Which solvable potential comes closest to the attractive Hellmann potential in five dimensions?

In the continuum in five dimensions, H = −½∇² + V(r) in atomic units, with V(r) = −(1 + 4e^(−0.2r))/r. With n radial nodes, bound the levels (n = 0, ℓ = 0), (n = 1, ℓ = 0), (n = 1, ℓ = 1) and (n = 2, ℓ = 0) by pointwise comparison with solvable potentials. Errors, in brackets, are relative to the binding energy.

Bounds are rounded outwards (lower ones down, upper ones up). Errors and the gap come from the printed numbers.

Let U be V plus the centrifugal term. If U − W ≥ c everywhere, min–max puts each level above c plus W's level, and U − W ≤ c puts it below. Each c is proved in interval arithmetic, for rounded parameters. Only some of the forms tried are listed. On each side the last is the best, leaving aside any that barely improves on a simpler one. Errors are measured from the middle of the node count's interval.

For n = 0, ℓ = 0, U = −(1 + 4e^(−0.2r))/r + 1/r², and a validated node count gives −2.39948 < E < −2.39947.
- The Kratzer form, W = ½[s(s − 1)/r² − b/r], has the level ½[−b²/(2n + 2s)²]. With s = 1.82 and b = 8.25: W = 0.7462/r² − 4.125/r and U − W ≥ 0, tightest at r ≈ 0.60 and ∞. Adding ½[−(8.25/3.64)²] ≈ −2.568 gives E ≥ −2.57 (7.1%).
- The Eckart form, W = ½[s(s − 1)α²/sinh²(αr) − bα coth(αr)], has the level ½[−b²/(2n + 2s)² − α²(n + s)²] if b > 2α(n + s)². With α = 0.2, s = 2 and b = 10: W = 0.04/sinh²(0.2r) − coth(0.2r) and U − W ≥ 0.80363, tightest at r ≈ 1.6. Adding ½[−(10/4)² − 0.4²] ≈ −3.20500 gives E ≥ −2.4014 (0.080%).
- Coulomb, with s = 2 and b = 9.91: W = 1/r² − 4.955/r and U − W ≤ 0.6831, tightest at r ≈ 0.79. Adding ½[−(9.91/4)²] ≈ −3.0690 gives E ≤ −2.385 (0.60%).
- Eckart, with α = 0.15, s = 2 and b = 9.96: W = 0.0225/sinh²(0.15r) − 0.747 coth(0.15r) and U − W ≤ 0.7517, tightest at r ≈ 0.75. Adding ½[−(9.96/4)² − 0.3²] ≈ −3.14505 gives E ≤ −2.3933 (0.26%).
- From above, the search found no gain from moving s away from 2 in the Coulomb form.
The gap is 0.34%. This is how far the two best curves lie from U:
r | 0.31 | 0.56 | 0.94 | 1.5 | 2.2
probability inside r | 2% | 15% | 50% | 86% | 98%
Eckart, below | 0.0061 | 0.0038 | 0.0014 | 0.00002 | 0.0012
Eckart, above | 0.0214 | 0.0022 | 0.0011 | 0.0106 | 0.0247

For n = 1, ℓ = 0, U = −(1 + 4e^(−0.2r))/r + 1/r², and a validated node count gives −0.75942 < E < −0.75941.
- Kratzer, with s = 1.66 and b = 7.69: W = 0.5478/r² − 3.845/r and U − W ≥ 0, tightest at r ≈ 0.82 and ∞. Adding ½[−(7.69/5.32)²] ≈ −1.0447 gives E ≥ −1.045 (38%).
- Eckart, with α = 0.18, s = 1.99 and b = 9.9: W = 0.03191562/sinh²(0.18r) − 0.891 coth(0.18r) and U − W ≥ 0.75343, tightest at r ≈ 0.78. Adding ½[−(9.9/5.98)² − 0.5382²] ≈ −1.51520 gives E ≥ −0.7618 (0.31%).
- Coulomb, with s = 2 and b = 9.56: W = 1/r² − 4.78/r and U − W ≤ 0.5498, tightest at r ≈ 1.9. Adding ½[−(9.56/6)²] ≈ −1.2694 gives E ≤ −0.719 (5.3%).
- Eckart, with α = 0.14, s = 2 and b = 9.83: W = 0.0196/sinh²(0.14r) − 0.6881 coth(0.14r) and U − W ≤ 0.6892, tightest at r ≈ 1.6 and ∞. Adding ½[−(9.83/6)² − 0.42²] ≈ −1.4303 gives E ≤ −0.741 (2.4%).

For n = 1, ℓ = 1, U = −(1 + 4e^(−0.2r))/r + 3/r², and a validated node count gives −0.24612 < E < −0.24611.
- Eckart, with α = 0.16, s = 2.96 and b = 9.61: W = 0.07426048/sinh²(0.16r) − 0.7688 coth(0.16r) and U − W ≥ 0.68898, tightest at r ≈ 5.7. Adding ½[−(9.61/7.92)² − 0.6336²] ≈ −0.93687 gives E ≥ −0.2479 (0.73%).
- Coulomb, with s = 3 and b = 8.63: W = 3/r² − 4.315/r and U − W ≤ 0.3802, tightest at r ≈ 3.7. Adding ½[−(8.63/8)²] ≈ −0.5819 gives E ≤ −0.201 (18%).
- Eckart, with α = 0.13, s = 3 and b = 9.53: W = 0.0507/sinh²(0.13r) − 0.61945 coth(0.13r) and U − W ≤ 0.6196, tightest at r ≈ 2.8 and ∞. Adding ½[−(9.53/8)² − 0.52²] ≈ −0.8447 gives E ≤ −0.225 (8.6%).

For n = 2, ℓ = 0, U = −(1 + 4e^(−0.2r))/r + 1/r², and a validated node count gives −0.26304 < E < −0.26303.
- Eckart, with α = 0.16, s = 1.98 and b = 9.79: W = 0.02483712/sinh²(0.16r) − 0.7832 coth(0.16r) and U − W ≥ 0.6926, tightest at r ≈ 6.1. Adding ½[−(9.79/7.96)² − 0.6368²] ≈ −0.95908 gives E ≥ −0.2665 (1.3%).
- Coulomb, with s = 2 and b = 8.65: W = 1/r² − 4.325/r and U − W ≤ 0.3829, tightest at r ≈ 3.7. Adding ½[−(8.65/8)²] ≈ −0.5846 gives E ≤ −0.201 (24%).
- Eckart, with α = 0.12, s = 2 and b = 9.31: W = 0.0144/sinh²(0.12r) − 0.5586 coth(0.12r) and U − W ≤ 0.5588, tightest at r ≈ 3.4 and ∞. Adding ½[−(9.31/8)² − 0.48²] ≈ −0.7924 gives E ≤ −0.233 (11%).

By these comparisons, the step from (n = 2, ℓ = 0) up to (n = 1, ℓ = 1) is between −0.015 and 0.042, which leaves their order open.